A sum of squares for a compass model on an infinite decorated chain of three sites per cell

Each site has a spin ½ with Pauli matrices X, Y, Z, and a string is a product of these. H is the sum of h over all shifts of the site numbers by multiples of 3. Enclose the ground-state energy per cell, e₀, for
  (a) h = −3Z₁Z₂ − Y₁Y₄ − Y₂Y₃ − 3X₃X₄ − Z₃Z₆
  (b) h = −Y₁Y₂ − X₁X₄ + X₂X₃ − 2Z₃Z₄ − 2Y₃Y₆
  (c) h = Z₁Z₂ + X₁X₄ + X₂X₃ + Y₃Y₄ + Z₃Z₆

Bounds are rounded outwards (lower ones down, upper ones up). Unless stated otherwise, percentages come from the rounded numbers as printed.

(a) Giving each term its own lowest eigenvalue, e₀ ≥ −9. The aim is to write the energy as a constant plus squares A†A, whose means cannot be negative. H is unchanged by shifts. Average the ground state over them, and write ≃ between operators that then have equal means. In A†A, two strings with real coefficients leave a cross term only if they commute, and a relative factor i reverses that. Take
  A₁ = 3 − 2Z₁Z₂ − 4Y₂Y₃ − 3iY₂Z₃X₄ + 2iY₂X₃Z₆
    A₁†A₁ = 42 − 12Z₁Z₂ − 24Y₂Y₃ + 12Z₁X₂Z₃X₄ − 8Z₁X₂X₃Z₆ − 24X₃X₄ − 16Z₃Z₆
  A₂ = 5 − 5Z₃Z₆ − 3Y₅Y₆ − 3X₆X₇ − 2iZ₁X₂Y₃
    A₂†A₂ = 72 − 50Z₃Z₆ − 30Y₅Y₆ − 30X₆X₇ + 20Z₁X₂X₃Z₆ ≃ 72 − 50Z₃Z₆ − 30Y₂Y₃ − 30X₃X₄ + 20Z₁X₂X₃Z₆
  A₃ = 6 − 10X₃X₄ − iZ₁X₂Y₃ − 8iX₃Y₄Z₅ + 3iX₃Z₄Y₇
    A₃†A₃ = 210 − 120X₃X₄ − 20Z₁X₂Z₃X₄ − 160Z₄Z₅ − 60Y₄Y₇ ≃ 210 − 120X₃X₄ − 20Z₁X₂Z₃X₄ − 160Z₁Z₂ − 60Y₁Y₄
Let W = 5A₁†A₁ + 2A₂†A₂ + 3A₃†A₃, and compare it with the energy term by term:
operator | coefficient in W | in 180h
Z₁Z₂ | 5·(−12) + 3·(−160) = −540 | −540
Y₁Y₄ | 3·(−60) = −180 | −180
Y₂Y₃ | 5·(−24) + 2·(−30) = −180 | −180
X₃X₄ | 5·(−24) + 2·(−30) + 3·(−120) = −540 | −540
Z₃Z₆ | 5·(−16) + 2·(−50) = −180 | −180
Z₁X₂Z₃X₄ | 5·12 + 3·(−20) = 0 | 0
Z₁X₂X₃Z₆ | 5·(−8) + 2·20 = 0 | 0
1 | 5·42 + 2·72 + 3·210 = 984 | 0
So 180h ≃ W − 984. As ⟨W⟩ ≥ 0, e₀ ≥ −82/15 ≥ −5.4667.

For an upper bound, take these blocks side by side (unnormalized, with Z = 1 on ↑), repeated every three sites:
  |↑⟩ on site 2, with ⟨Y₂⟩ = 0, ⟨Z₂⟩ = 1
  |↑↓⟩ + 3|↓↑⟩ on sites 3 and 4, with ⟨Y₃⟩ = ⟨Y₄⟩ = 0, ⟨Z₃⟩ = −4/5, ⟨Z₄⟩ = 4/5, ⟨X₃X₄⟩ = 3/5
A term's mean is the product of its parts' means in the blocks. This gives ⟨h⟩ = −3·(4/5) − 3·(3/5) − (−4/5)·(−4/5) = −4.84.

Hence −5.4667 ≤ e₀ ≤ −4.84, a gap of 13% of the trial energy's depth below the spectrum's mean (at 0). A ring of 12 sites gives −5.150 (uncertified). Of the unrounded lower bound's slack in that ring, in shares rounded to add up, the squares in turn hold 25%, 47%, 28%.

(b) Term by term, e₀ ≥ −7. Average as before. Take
  A₁ = 10 − 8Y₃Y₆ + 4X₅X₆ − 5Z₆Z₇
    A₁² = 205 − 160Y₃Y₆ + 80X₅X₆ − 100Z₆Z₇ ≃ 205 − 160Y₃Y₆ + 80X₂X₃ − 100Z₃Z₄
  A₂ = 6 − 5Y₁Y₂ − 4X₁X₇
    A₂² = 77 − 60Y₁Y₂ − 48X₁X₇
  A₃ = 3Z₃ − 5Z₄ + 2iX₁Y₄ − 3iX₄Y₅ + 2iY₄X₇
    A₃†A₃ = 51 − 30Z₃Z₄ − 20X₁X₄ − 30Y₄Y₅ − 20X₄X₇ + 8X₁X₇ ≃ 51 − 30Z₃Z₄ − 40X₁X₄ − 30Y₁Y₂ + 8X₁X₇
Let W = 3A₁² + A₂² + 6A₃†A₃:
operator | in W | in 240h
Y₁Y₂ | −60 + 6·(−30) = −240 | −240
X₁X₄ | 6·(−40) = −240 | −240
X₂X₃ | 3·80 = 240 | 240
Z₃Z₄ | 3·(−100) + 6·(−30) = −480 | −480
Y₃Y₆ | 3·(−160) = −480 | −480
X₁X₇ | −48 + 6·8 = 0 | 0
1 | 3·205 + 77 + 6·51 = 998 | 0
So 240h ≃ W − 998. Thus e₀ ≥ −499/120 ≥ −4.1584.

For an upper bound, take the state, repeated every three sites:
  |↑↑↑⟩ + 7|↑↑↓⟩ + 3|↑↓↑⟩ + 4|↑↓↓⟩ + i|↓↑↑⟩ + (−1 + 5i)|↓↑↓⟩ + 5i|↓↓↑⟩ + (−1 + 6i)|↓↓↓⟩ on sites 3, 4 and 5, with ⟨X₃⟩ = −11/82, ⟨Y₃⟩ = 75/82, ⟨X₄⟩ = 67/82, ⟨X₅⟩ = 27/41, ⟨Z₃Z₄⟩ = 15/41, ⟨Y₄Y₅⟩ = 18/41
This gives ⟨h⟩ = −18/41 − (67/82)·(67/82) + (27/41)·(−11/82) − 2·(15/41) − 2·(75/82)·(75/82) ≤ −3.5997.

Hence −4.1584 ≤ e₀ ≤ −3.5997, a gap of 16% of the trial energy's depth below the spectrum's mean (at 0). A ring of 12 sites gives −3.802. The squares hold 60%, 19%, 21%.

(c) Term by term, e₀ ≥ −5. Average as before. Take
  A₁ = 6 + 5Z₁Z₂ − 4X₁X₇
    A₁² = 77 + 60Z₁Z₂ − 48X₁X₇
  A₂ = 3 + 2X₂X₃ + Y₃Y₄ + 2Z₃Z₆
    A₂² = 18 + 12X₂X₃ + 6Y₃Y₄ + 12Z₃Z₆
  A₃ = 5Z₄ + 3Z₅ − 2iY₃X₄ + 2iX₁Y₄ + 2iY₄X₇
    A₃†A₃ = 46 + 30Z₄Z₅ + 20Y₃Y₄ + 20X₁X₄ + 20X₄X₇ + 8X₁X₇ ≃ 46 + 30Z₁Z₂ + 20Y₃Y₄ + 40X₁X₄ + 8X₁X₇
Let W = A₁² + 20A₂² + 6A₃†A₃:
operator | in W | in 240h
Z₁Z₂ | 60 + 6·30 = 240 | 240
X₁X₄ | 6·40 = 240 | 240
X₂X₃ | 20·12 = 240 | 240
Y₃Y₄ | 20·6 + 6·20 = 240 | 240
Z₃Z₆ | 20·12 = 240 | 240
X₁X₇ | −48 + 6·8 = 0 | 0
1 | 77 + 20·18 + 6·46 = 713 | 0
So 240h ≃ W − 713. Thus e₀ ≥ −713/240 ≥ −2.9709.

For an upper bound, take these blocks side by side, repeated every six sites:
  4|↑↑↑⟩ + 7|↑↑↓⟩ − |↑↓↑⟩ + |↑↓↓⟩ − |↓↓↑⟩ − |↓↓↓⟩ on sites 2, 3 and 4, with ⟨Z₂⟩ = 65/69, ⟨Z₃⟩ = 61/69, ⟨X₄⟩ = 56/69, ⟨Z₄⟩ = −11/23, ⟨X₂X₃⟩ = ⟨Y₃Y₄⟩ = −22/69
  |↑↑↑⟩ + |↑↑↓⟩ − 4|↑↓↑⟩ + 7|↑↓↓⟩ + |↓↑↑⟩ − |↓↑↓⟩ on sites 5, 6 and 7, with ⟨Z₅⟩ = 65/69, ⟨Z₆⟩ = −61/69, ⟨X₇⟩ = −56/69, ⟨Z₇⟩ = −11/23, ⟨X₅X₆⟩ = ⟨Y₆Y₇⟩ = −22/69
The terms of h and of its shift by 3 give e₀ ≤ [(−11/23)·(65/69) + (−56/69)·(56/69) − 22/69 − 22/69 + (61/69)·(−61/69) + (−11/23)·(65/69) + (56/69)·(−56/69) − 22/69 − 22/69 + (−61/69)·(61/69)]/2 ≤ −2.5284.

Hence −2.9709 ≤ e₀ ≤ −2.5284, a gap of 18% of the trial energy's depth below the spectrum's mean (at 0). A ring of 12 sites gives −2.719. The squares hold 25%, 56%, 19%.